The octupole polarizability of a state bound exactly at threshold, in two dimensions

One particle moves in the 2D continuum with H = −½∇² + V and V = (288r² − 24)/(1 + r²)². The positive function ψ = (1 + r²)⁻¹² solves Hψ = Eψ with E = 0, and so is the ground state. For W = r³ cos 3φ, bound α = 2⟨Wψ|(H − E)⁻¹|Wψ⟩/⟨ψ|ψ⟩ from both sides, using only averages in ψ. Bounds are rounded outwards. Widths are taken from the printed bounds; other table entries, intermediate steps and diagnostics use unrounded values.

As an exception, percentages come from the printed numbers.

The density ψ² has ⟨r⁴⟩ = 1/231, ⟨r⁶⟩ = 1/1540 and ⟨r⁸⟩ = 1/7315. With u = rψ′/ψ, ⟨u²r⁴⟩ = 96/1925, ⟨u²r⁶⟩ = 24/1925 and ⟨u²r⁸⟩ = 144/36575, and by parts ⟨2urᵏ⟩ = −(k + 2)⟨rᵏ⟩. The angular factor Y = cos 3φ has mean square 1/2, and −r²∇²Y = 9Y.

For a trial response Fψ, the energy above E is ½⟨|∇F|²⟩, so Hylleraas's principle reads α ≥ ⟨4FW − |∇F|²⟩. With F = f(r)Y this is (1/2)⟨4fr³ − f′² − 9f²/r²⟩. The best multiple of r³ gives Kirkwood's α ≥ (1/2)×(1/770)²/(6/77) = 1/92400 ≈ 1.082×10⁻⁵. Adding r⁵ gives the matrix [6/77, 6/385; 6/385, 34/7315] and source v = (1/770, 2/7315), so f = 5r³/336 + r⁵/112 and α ≥ (1/2)×(107/4915680) = 107/9831360 ≈ 1.0883×10⁻⁵.

From above, take any flow J that carries the induced charge, −∇·(ψ²J) = 2ψ²W. Then ⟨4FW − |∇F|²⟩ = ⟨|J|² − |J − ∇F|²⟩, so α ≤ ⟨|J|²⟩ (Thomson's principle), with no need for a gap. For J = aY r̂ + br∇Y, any a(r) fixes 9b = 2r⁴ + ra′ + (1 + 2u)a, and α ≤ (1/2)⟨a² + 9b²⟩. A purely angular flow gives α ≤ (2/9)⟨r⁸⟩ = 2/65835 ≈ 3.038×10⁻⁵. For a = cr², the bound is (1/18)[4/7315 − 2×(1/154)c + Bc²], with B = 4×(96/1925) − 18×(1/231) = 234/1925. At c = 25/468 it is α ≤ 1369/123243120 ≈ 1.111×10⁻⁵. Two terms have B = [234/1925, 46/1925; 46/1925, 246/36575] and the source 5v, so a = 5r²/112 + 5r⁴/112 and α ≤ 107/9831360 ≈ 1.0884×10⁻⁵.

With n terms on each side (powers 3, 5, 7, 9, … in f, and one lower in a):
n | ms | α ≥ | α ≤ | width/α
1 | 0.8 | 0.00001082 | 0.00001111 | 2.7%
2 | 2 | 107/9831360 | 107/9831360 | 0

The bounds meet, so J = ∇F and α is exact. Kirkwood's value, 1/92400, is 0.56% too low. The continuum starts at E itself, so no bound that divides by a gap applies.